A moment hierarchy for Fe₇V as a sulfide-bridged trigonal prism with both ends capped

Sites 1, 2, 5 are Fe²⁺ (s = 2); sites 3, 4, 6, 7 are Fe³⁺ (s = 5/2); site 8 is V³⁺ (s = 1). H = Σ J Sᵢ·Sⱼ over 15 bonds (model values, cm⁻¹):
J = 300 on 3–4, 6–7, 6–8, 7–8
J = 200 on 1–3, 1–4, 2–3, 2–4, 5–6, 5–7, 5–8
J = 150 on 3–6, 4–7
J = 100 on 1–2
J = 50 on 2–5
It has 486,000 states and 2 site symmetries. Enclose its ground-state energy E₀.

Bounds are rounded outwards (lower ones down, upper ones up). Gaps and percentages come from the printed bounds.

Luttinger–Tisza. As a matrix, J + diag(μ) ⪰ 0 for μ = 163 on {1}, 213 on {2}, 453 on {3,4}, 187 on {5}, 448 on {6,7} and 310 on {8}. Then H + ½Σ μSᵢ² is a sum of squares, and E₀ ≥ −½Σ μ s(s+1) = −½(163×6 + 213×6 + 2×453×8.75 + 187×6 + 2×448×8.75 + 310×2) ≥ −9882.8. With s² instead, unentangled states have ⟨H⟩ ≥ −6912.3.

Or split H into solvable pieces and their symmetry images, and add up the minima. S(A) sums the spins on the sites A:
  50 S(1,2,3,4)² ≥ 0
  100 S(5,6,7,8)² ≥ 0
  50 S(1,3,4)² ≥ 0
  50 S(2,3,4)² ≥ 0
  50 S(6,7,8)² ≥ 0
  50 S₂·S₅ ≥ −50×2×(2 + 1) = −300
  150 S₃·S₆ ≥ −150×(5/2)×(5/2 + 1) = −1312.5; likewise S₄·S₇
Pairs in several pieces get their full J: 2×100 = 200 on 1–3, 2–3; 3×100 = 300 on 3–4; 200 + 100 = 300 on 6–7, 6–8 (and pairs equivalent by symmetry). Subtract the squares' s(s+1) terms, 300×6 + 600×8.75 + 150×2 = 7350. So E₀ ≥ −300 − 2×1312.5 − 7350 = −10275.

From above, couple spins of sizes a and b to c (a ⊗ b → c), step by step. In a coupled state Sᵢ acts as gᵢS(A) (projection theorem), with g = 1 at first. Joining A to B adds the energy K times the product S(A)·S(B), where K = Σ J gᵢgⱼ over the bonds between them:
  Align S(3,7) to 5: g = 1/2.
  Align S(4,6) to 5: g = 1/2.
  S₅ with S₈, 2 ⊗ 1 → 1: product (2 − 6 − 2)/2 = −3, K = 200, energy −600; g scales by (6 − 3)/2 = 3/2 and −1/2.
  S(3,7) with S(4,6), 5 ⊗ 5 → 0: product (0 − 30 − 30)/2 = −30, K = 2×300×(1/2)×(1/2) + 2×150×(1/2)×(1/2) = 225, energy −6750.
  S₁ with S(5,8), 2 ⊗ 1 → 3: product (12 − 6 − 2)/2 = 2, K = 0, energy 0; g scales by (6 + 2)/12 = 2/3 and 1/3.
  S(1,5,8) with S₂, 3 ⊗ 2 → 1: product (2 − 12 − 6)/2 = −8, K = 100×(2/3) + 50×(1/2) = 275/3, energy −2200/3.
So E₀ ≤ −600 − 6750 − 2200/3 = −24250/3, with S = 1 carried by S(1,2,5,8).

Matrix-product states of spin 1 keeping 10, 30 and 70 multiplets (2 s) certify E₀ ≤ −8380.1, −8412.3 and −8414.1. From below, minimize ⟨H⟩ over moments that obey ⟨O†O⟩ ≥ 0 for O in a growing span of operators, and two commutator conditions that any ground state meets. Quadratics are Sᵢ·Sⱼ, Sᵢ×Sⱼ and the symmetric traceless tensors SᵢᵃSⱼᵇ (also with i = j). Gaps are relative to the best trial energy, −8414.1:
  the identity and the 8 spins, which is Luttinger–Tisza with the best μ (18 moments, <0.1 s): E₀ ≥ −9873.6, gap 17%
  + quadratics on the 15 bonds (188 moments, 0.1 s): E₀ ≥ −8654.2, gap 2.9%
  + quadratics on 27 pairs within distance 2 (244 moments, 0.3 s): E₀ ≥ −8621.7, gap 2.5%
  + quadratics on all 28 pairs (244 moments, 0.3 s): E₀ ≥ −8616.3, gap 2.4%
  + ⟨[H, Sᵢ·Sⱼ×Sₖ]⟩ = 0 (244 moments, 0.3 s): E₀ ≥ −8606.6, gap 2.3%
  + ⟨[O†, [H, O]]⟩ ≥ 0 (244 moments, 2 s): E₀ ≥ −8554.9, gap 1.7%
  + Sᵢ(Sⱼ·Sₖ) and Sᵢ·Sⱼ×Sₖ on connected sites (1499 moments, 6 s): E₀ ≥ −8438.4, gap 0.29%
So −1054.80 ≤ E₀/8 ≤ −1051.76. Entanglement gains at least −6912.3 + 8414.1 = 1501.8 cm⁻¹, and the enclosure's width, 24.3, is 1.6% of that.

The quadratics gain 1257.3 in reaching −8616.3. That bound falls to −8723.0 (8% of the gain lost) without Sᵢ·Sⱼ, falls to −9645.2 (82% of the gain lost) without Sᵢ×Sⱼ and falls to −8626.1 (under 1% of the gain lost) without the tensors.

Uncertified mean ⟨Sᵢ·Sⱼ⟩ in the last relaxation (trial state in brackets), for 13 of the 28 pairs:
  distance 1: 3.45 (3.64) on 1–2, −3.15 (−2.96) on 2 pairs like 1–3, −3.05 (−2.93) on 2 pairs like 2–3, −4.89 (−4.82) on 2–5, −3.52 (−3.94) on 3–4, −6.66 (−6.70) on 2 pairs like 3–6, −2.68 (−2.94) on 2 pairs like 5–6
  distance 2: −3.36 (−3.49) on 1–5
  distance 3: −2.06 (−1.96) on 1–8
The pieces' gap of 22% arises as the trial state's unrounded correlations give 50 S(1,2,3,4)² ≈ 267 against 0, 100 S(5,6,7,8)² ≈ 283 against 0, 50 S(1,3,4)² ≈ 188 against 0, 50 S(2,3,4)² ≈ 195 against 0, 50 S(6,7,8)² ≈ 253 against 0, 50 S₂·S₅ ≈ −241 against −300 and 150 S₃·S₆ ≈ −1005 against −1312.5.

With ⟨H⟩ at most the trial energy, quadratics and commutators certify that in any ground state ⟨Sᵢ·Sⱼ⟩ on 1–2 is in [−2.91, 4], which leaves its sign open. Likewise S(S+1) ≤ 6.1, so the total spin is at most 2.